Free energy of a lattice gas with plaquette interactions

Each site of the infinite square lattice is empty (0) or occupied (1). Every 2×2 block has Boltzmann weight 1 with no particle; 2 with just an adjacent pair, just a diagonal pair or three particles; and is otherwise forbidden. Bound κ = lim Z^(1/N), where Z sums these weights on a rectangle of N sites with free boundaries. The free energy per site is −kT ln κ.

Bounds are rounded outwards (lower ones down, upper ones up), and the gaps between them come from the printed numbers.

Let λₙ and μₙ be the growth factors of Z per row on an open strip and on a cylinder, with rows of n sites. Building Z column by column instead uses a matrix S that is symmetric, because the weights are mirror symmetric. Rayleigh's principle for S, with half of a strip as trial vector, gives κ^(n−m) ≥ λₙ/λₘ for odd m < n, and tr Sⁿ gives κⁿ ≤ μₙ for even n (Calkin–Wilf).

Each growth factor is the top eigenvalue of a transfer matrix T. Rows equivalent under spatial symmetry form one class, as do those joined by a slash, which continue alike. Entry (i, j) sums the weights of all rows of class j that can follow one of class i. Rows that are forbidden, or that nothing can follow, are left out.

Strip of 1, on 0, 1: T = [1 1; 1 1], so λ₁ = 2.
Strip of 2, on 00, 01, 11: T = [1 0 2; 0 4 2; 2 4 0] has the characteristic factor x³ − 5x² − 8x + 24, so λ₂ ≈ 5.6643.
Cylinder of 2, joined both ways round, on 00, 01, 11: T = [1 0 4; 0 8 4; 4 8 0] has the characteristic factor x³ − 9x² − 40x + 160, so μ₂ ≈ 11.288.
Strip of 3, on 000, 001, 010/101, 011, 111: T = [1 0 0 0 4; 0 2 0 4 4; 0 0 8 8 4; 0 4 8 4 0; 4 8 8 0 0] maps (4, 9, 23, 17, 16) to (68, 150, 384, 288, 272), so 150/9 ≤ λ₃ ≤ 272/16. Numerically, λ₃ ≈ 16.803.
Cylinder of 3, on 000, 001, 011, 111: T = [1 0 0 8; 0 4 8 8; 0 8 16 0; 8 24 0 0] maps (11, 25, 29, 30) to (251, 572, 664, 688), so 251/11 ≤ μ₃ ≤ 688/30. Numerically, μ₃ ≈ 22.895.
Strip of 4, on 0000, 0001, 0010, 0011, 0101, 0110, 0111, 1001, 1011, 1111: T = [1 0 0 0 0 0 0 0 0 8; 0 2 0 0 0 0 8 0 0 8; 0 0 4 4 0 0 8 0 8 8; 0 0 4 8 0 0 8 0 8 0; 0 0 0 0 16 8 16 0 16 8; 0 0 0 0 16 0 0 8 16 0; 0 8 8 8 16 0 0 8 8 0; 0 0 0 0 0 8 16 4 0 8; 0 0 8 8 16 8 8 0 8 0; 8 16 16 0 16 0 0 8 0 0] maps (6, 13, 23, 19, 59, 38, 40, 27, 46, 36) to (294, 634, 1144, 932, 2912, 1896, 1968, 1340, 2272, 1784), so 634/13 ≤ λ₄ ≤ 1896/38. Numerically, λ₄ ≈ 49.400.
Cylinder of 4, on 0000, 0001, 0011, 0101, 0111, 1111: T = [1 0 0 0 0 16; 0 4 0 0 16 16; 0 0 16 0 32 0; 0 0 0 32 64 16; 0 16 32 32 16 0; 16 64 0 32 0 0] maps (4, 9, 11, 36, 24, 21) to (340, 756, 944, 3024, 2032, 1792), so 756/9 ≤ μ₄ ≤ 944/11. Numerically, μ₄ ≈ 84.494.

Each eigenvalue lies between a Rayleigh quotient and the largest ratio (Tv)ᵢ/vᵢ of a positive vector (Collatz–Wielandt), and what follows uses those enclosures unrounded, or the exact values. The table skips some odd n, takes the best m, and gives the least gap so far in ln κ over the estimated entropy, Δ ≈ 0.40 per site.
n | m | κ ≥ | κ ≤ | gap/Δ | time
2 | 1 | 2.8321 | 3.3598 | 43% | <0.01 s
3 | 1 | 2.8985 | – | 37% | <0.01 s
4 | 3 | 2.9399 | 3.0319 | 7.7% | <0.01 s
5 | 3 | 2.9560 | – | 6.3% | <0.01 s
6 | 5 | 2.9563 | 2.9809 | 2.1% | <0.01 s
8 | 5 | 2.9620 | 2.9692 | 0.61% | <0.01 s
10 | 7 | 2.9635 | 2.9660 | 0.21% | 0.01 s
12 | 9 | 2.96411 | 2.96495 | 0.071% | 0.03 s
14 | 11 | 2.96431 | 2.96464 | 0.028% | 0.1 s
15 | 13 | 2.96442 | – | 0.019% | 0.1 s
16 | 13 | 2.96440 | 2.96453 | 0.0093% | 0.8 s

Parity matters here: λ₃/λ₂ = 2.9664 exceeds κ and μ₃^(1/3) = 2.840 is below κ.

Altogether 2.96442 ≤ κ ≤ 2.96453, so 1.086681 ≤ ln κ ≤ 1.086719. With all weights raised to the powers 1 ∓ 0.02, μ₁₆ gives κ ≤ 2.92386 and κ ≤ 3.00576. As ln κ is convex in that power, chords to κ ≥ 2.96442 bound its slope, the mean log weight per site: 0.6888 ≤ ⟨ln w⟩ ≤ 0.6925. So the entropy has 0.3941 ≤ ln κ − ⟨ln w⟩ ≤ 0.3980.